18 + 2 unequal charges on the sphere S² with the long-range repulsion −r

20 classical particles lie on the unit sphere in ℝ³: 18 of kind A with charge q = 1 and 2 of kind B with charge q = 2. A pair at chord distance r has the energy qq′ times −r. Enclose the lowest total energy E₀.

Bounds are rounded outwards (lower ones down, upper ones up). Unless stated otherwise, gaps come from the printed bounds.

With t = x·y = 1 − r²/2, two unit charges have f(t) = −(2 − 2t)^(1/2). The zonal polynomials of S² are P₁ = t, P₂ = (3t² − 1)/2, P₃ = (5t³ − 3t)/2, P₄ = (35t⁴ − 30t² + 3)/8, … By the addition theorem, Σ_ij z_i z_j P_k(t_ij) ≥ 0 for any weights z.

First take z = q. Then any h = Σ c_k P_k ≤ f with c₁, c₂, … ≥ 0 gives E₀ ≥ [484c₀ − 26h(1)]/2, as Σq = 22 and Σq² = 26. That is the Delsarte–Yudin problem for M = 242/13 ≈ 18.615 equal particles. If their low multipoles vanished, a particle's partners would have Σ t^j = M⟨t^j⟩ − 1, with the uniform average ⟨t^j⟩, that is −1, 5.2051, −1, 2.7231, −1, 1.6593, … The best h of degree m touches f at the nodes t of their Gauss or Radau rule, with weights w, and proves 13 Σ w f. The table uses the unrounded t and w.
m | t (w) | f(t) | lower bound
1 | −0.057 (17.62) | −1.454 | −333.0
2 | −1 (4.36), 0.253 (13.26) | −2.000, −1.222 | −323.94
3 | −0.609 (8.62), 0.472 (9) | −1.794, −1.027 | −321.15
4 | −1 (1.87), −0.354 (8.72), 0.564 (7.02) | −2.000, −1.646, −0.9336 | −320.484
5 | −0.806 (4.47), −0.125 (7.44), 0.619 (5.71) | −1.900, −1.500, −0.8731 | −320.256
6 | −1 (0.84), −0.681 (4.78), −0.042 (6.65), 0.633 (5.34) | −2.000, −1.833, −1.443, −0.8572 | −320.221

A single h touches f at the same t for all pairs, whatever their charges. Instead give pairs of the kinds a and b their own h_ab = c_ab + Σ G_k[a, b] P_k ≤ f. If the matrices G_k are positive semidefinite, each multipole term T_k = ½ Σ_ij q_i q_j G_k[a_i, a_j] P_k(t_ij) is nonnegative, and E is a constant plus Σ_pairs qq′(f − h_ab) + Σ T_k. A certificate of degree 4, checked in interval arithmetic, is
h_AA = −1.342371 + 0.77887 P₁ + 0.15939 P₂ + 0.05383 P₃ + 0.01568 P₄
h_AB = −1.344571 + 0.77055 P₁ + 0.14922 P₂ + 0.04403 P₃ + 0.00993 P₄
h_BB = −1.347651 + 0.76232 P₁ + 0.1397 P₂ + 0.03602 P₃ + 0.00629 P₄
The G_k pass an exact positivity test, with determinants 8.8×10⁻⁷, 1.7×10⁻⁷, 3.2×10⁻⁷, 2.2×10⁻⁸. The constant is qq′c_ab for each pair, less ½q² Σ_k G_k[a, a] for each particle:
E₀ ≥ 153 × (−1.342371) + 72 × (−1.344571) + 4 × (−1.347651) − 9 × 1.00777 − 4 × 0.94433 = −320.429729.

Semidefinite programs give the best certificates. The middle columns are the dual optimum's nearest shell with at least 0.05 partners, as t (partners), and are uncertified.
degree | A around A | A around B | B around B | lower bound | seconds
1 | −0.038 (17) | −0.092 (18) | −0.149 (1) | −332.9 | 0.07
2 | 0.28 (12.88) | 0.201 (13.16) | 0.116 (1) | −323.90 | 0.1
4 | 0.604 (6.81) | 0.467 (6.99) | 0.339 (0.97) | −320.428 | 0.2
5 | 0.668 (5.32) | 0.486 (6.86) | 0.338 (0.69) | −320.1849 | 0.2
7 | 0.689 (4.75) | 0.532 (5.27) | 0.378 (1) | −320.1157 | 0.3
12 | 0.691 (4.69) | 0.534 (5.29) | 0.366 (1) | −320.1142 | 0.5
20 | 0.691 (4.68) | 0.534 (5.29) | 0.366 (1) | −320.1140 | 0.9

The best of 800 numerical descents (point group C2v) has its nearest pairs in these ranges (up to four in a row).
pairs | t (partners) | energy of all such pairs
A around A | 0.75 to 0.64 (4.33), 0.45 (0.22), 0.22 to −0.01 (4.67), −0.07 (0.44) | −211.71001
A around B | 0.54 to 0.48 (7), −0.07 (2), −0.18 to −0.19 (4), −0.7 (2) | −101.73962
B around B | −0.38 (1) | −6.65196
So −320.1140 ≤ E₀ ≤ −320.1015. Relative to the correlation energy (the 14.77 saved over random positions), the gap is 0.81% with a single h of degree 6, and with matrices 87% at degree 1, 26% at 2, 2.2% at 4, 0.56% at 5, 0.096% at 7, 0.086% at 12 and 0.085% at 20.

From unrounded values, the last gap comes from f − h on AA pairs (33%), T₇ (14%), f − h on BB pairs (14%), f − h on AB pairs (9%) and other terms, each no larger (30% in all). In the degree-20 certificate, the top eigenvectors of G₁, G₂, …, times the charges, weight a B 1.97, 1.81, 1.51, 1.04 times as much as an A, against the charge ratio 2.